Delsarte–Yudin and Cohn–Woo three-point bounds for 33 particles on the sphere S⁴ with the softened repulsion 1/(r² + 1.2)^(3/2)

N = 33 classical particles lie on the unit sphere in ℝ⁵, and r is the chord between two. The energy E sums 1/(r² + 1.2)^(3/2) over all 528 pairs, and E₀ is its minimum.

Bounds are rounded outwards (lower ones down, upper ones up). The percentages that pairs and triples leave or close come from the printed bounds.

With t = x·y = 1 − r²/2, a pair has f(t) = 1/(3.2 − 2t)^(3/2). The zonal polynomials of S⁴ are P₁ = t, P₂ = (5t² − 1)/4, P₃ = (7t³ − 3t)/4, P₄ = (21t⁴ − 14t² + 1)/8, P₅ = (33t⁵ − 30t³ + 5t)/8, P₆ = (429t⁶ − 495t⁴ + 135t² − 5)/64, … By the addition theorem, each structure factor S_k = 1 + (2/33) Σ_pairs P_k(t) is a sum of squares. For h = Σ c_k P_k,
E = 544.5 c₀ − 16.5 h(1) + Σ_pairs (f − h) + 16.5 Σ_(k≥1) c_k S_k,
so E₀ ≥ 544.5 c₀ − 16.5 h(1) if h ≤ f and c₁, c₂, … ≥ 0.

Where should h touch f? The uniform moments are ⟨t^j⟩ = 0, 1/5, 0, 3/35, 0, 1/21, … If S₁ to S_m vanished, a particle's 32 partners would have Σ t^j = 33⟨t^j⟩ − 1 = −1, 28/5, −1, 64/35, −1, 4/7, … up to j = m. Rule m, the Gauss or Radau quadrature for these sums, puts w partners at each root t of a polynomial. As f's derivatives are nonnegative, its Hermite interpolant there is an h ≤ f. Each has c_k ≥ 0, and proves E₀ ≥ 16.5 Σ w f. The last column is the rule's own 1 + Σ w P_(m+1)(t), which no real configuration can make negative. All entries are calculated from the unrounded t and w.
m | polynomial | t (w) | f(t) | lower bound | S_(m+1)
1 | 32t + 1 | −1/32 (32) | 0.1697 | 89.6 | −7.0
2 | (t + 1)(155t − 23) | −1 (5.01), 0.148 (26.99) | 0.08433, 0.2022 | 97.00 | −6.9
3 | 135t² + 20t − 23 | −0.493 (14.37), 0.345 (17.63) | 0.1167, 0.2516 | 100.861 | −1.9
4 | (t + 1)(161t² − 6t − 23) | −1 (1.19), −0.360 (15.91), 0.397 (14.9) | 0.08433, 0.1289, 0.2680 | 101.362 | −0.58
5 | 91t³ + 70t² − 19t − 10 | −0.864 (2.32), −0.313 (15.4), 0.407 (14.29) | 0.09143, 0.1337, 0.2713 | 101.4112 | 3.1
At m = 6, the rule has a root outside (−1, 1). Rule 5 has S₇ = 2.1, S₈ = −0.84, S₉ = 0.72, S₁₀ = 1.3, S₁₁ = 1.2. Imposing S_k ≥ 0 up to k = 20 gives 101.4149.

For an explicit h of degree 5, round the nodes to −0.9, −0.9, −0.3, −0.3, 0.4, 0.4 (doubled where h is tangent). Calculated unrounded and shown to 7 decimals, f's divided differences are
order 0: 0.0894427, 0.0894427, 0.1349972, 0.1349972, 0.2689572, 0.2689572
order 1: 0.0536656, 0.0759241, 0.1065767, 0.1913715, 0.3361965
order 2: 0.0370974, 0.0510877, 0.1211354, 0.2068929
order 3: 0.0233173, 0.0538828, 0.1225107
order 4: 0.0235119, 0.0527907
order 5: 0.0225221
h = 0.0894427 + 0.0536656(t + 0.9) + 0.0370974(t + 0.9)² + 0.0233173(t + 0.9)²(t + 0.3) + 0.0235119(t + 0.9)²(t + 0.3)² + 0.0225221(t + 0.9)²(t + 0.3)²(t − 0.4)
= 0.174514 + 0.1629591t + 0.1293741t² + 0.1027185t³ + 0.0685562t⁴ + 0.0225221t⁵
= 0.2062651 + 0.2123437 P₁ + 0.1400626 P₂ + 0.0703961 P₃ + 0.0261166 P₄ + 0.0054599 P₅.
Here f − h = (t + 0.9)²(t + 0.3)²(t − 0.4)² f⁽⁶⁾(ξ)/720 ≥ 0, h(1) = 0.660644 and E₀ ≥ 101.410.

Could real particles follow rule 5? Call its shells A, B, C. The polynomials ℓ_a = Σ ℓ_ak P_k that are 1 on shell a and 0 on the others are 0.1039 − 0.1349 P₁ + 1.1425 P₂, 0.3821 − 1.1515 P₁ − 2.0174 P₂, 0.514 + 1.2863 P₁ + 0.8749 P₂. Sums of their products would be uniform averages, so a pair in shell c, at t, would carry 33 Σ ℓ_ak ℓ_bk P_k(t)/n_k − ℓ_a(1)δ_bc − ℓ_b(1)δ_ac triangles with the other sides a and b, where n_k = 1, 5, 14 counts harmonics. The table uses the unrounded t and ℓ, and takes each triangle on one of its sides.
ab on c | Gram determinant | count
AA on A | −2.526 | 0.129
AB on A | −1.056 | −0.495
AC on A | −0.05 | 1.684
BB on A | −0.11 | 3.807
BC on A | 0.21 | 12.085
CC on A | −0.363 | 0.516
BB on B | 0.646 | 6.43
BC on B | 0.718 | 7.394
CC on B | 0.467 | 5.073
CC on C | 0.638 | 7.735
The count is negative for AB on A. The count is positive, although a negative determinant forbids the triangle, for AA on A, AC on A, BB on A and CC on A.

For three distinct particles x, y, z let u = x·y, v = x·z, p = y·z − uv and q = (1 − u²)(1 − v²). The zonal polynomials of the azimuths about x become Q₀ = 1, Q₁ = p, Q₂ = (4p² − q)/3, Q₃ = 2p³ − pq, Q₄ = (16p⁴ − 12p²q + q²)/5, Q₅ = (16p⁵ − 16p³q + 3pq²)/3, … Averaged over triples, M_k[i, j] = 31⟨u^i v^j Q_k⟩ + ⟨u^(i+j) (1 − u²)^k⟩ is positive semidefinite, by the same addition theorem, and the Gram determinant requires q ≥ p². A semidefinite program adds this up to total degree D, and interval arithmetic verifies its bound.
D | moments | nearest shells t (w) with w > 0.06, uncertified | lower bound | seconds
10 | 66 | −1 (0.4), −0.93 (0.8), −0.45 (9), −0.18 (8), 0.41 (13.8) | 101.4242 | 1.5
12 | 101 | …, −0.48 (6.6), −0.28 (8.2), −0.03 (2.1), 0.38 (9.6), 0.46 (4.2) | 101.4334 | 0.9
14 | 146 | …, −0.36 (9.9), −0.09 (3.6), 0.29 (2.7), 0.43 (11.3), 0.59 (0.1) | 101.4374 | 2.6
16 | 203 | …, −0.42 (11.4), −0.16 (3.6), 0.03 (2), 0.38 (7.4), 0.45 (6.1) | 101.4406 | 6.9
At D = 16 the partners aren't all resolved into sharp shells. Each t is a group's mean, and the rms spread about the means is 0.03.

The best of 1000 numerical descents has, numerically, 7 kinds of site, with t from −1 to 0.553. Its verified energy gives 101.4406 ≤ E₀ ≤ 101.4642. Random positions average 109.798, so the correlation energy (the amount that the upper bound saves) is 8.334. Pairs alone leave 0.59% of the correlation energy. Triples close 18.9% of that at D = 10, 37.5% at D = 12, 45.6% at D = 14 and 52.1% at D = 16, leaving 0.28%.

At D = 12 the gain over pairs (uncertified) falls to 18% without M₁, 41% without M₂ and 66% without M₃. It stays above 95% without any one of q ≥ p², M₀, M₄ and M₅. These tests don't cover the other constraints. At D = 16, S₁ to S₉ are 0, 0.00021, 0, 0.00091, 0.035, 3.7, 0.41, 0.97, 0.080 in the relaxed optimum (where 0 means under 10⁻⁴) and 1.5×10⁻⁶, 8.0×10⁻⁵, 0.00076, 0.014, 0.094, 3.7, 0.15, 1.1, 0.10 in the trial. On the trial, the certificate's slack comes from penalized triangles (48%), M₄ (16%), M₃ (14%), M₀ (8%), M₁ (7%), M₂ (6%) and smaller terms (1%).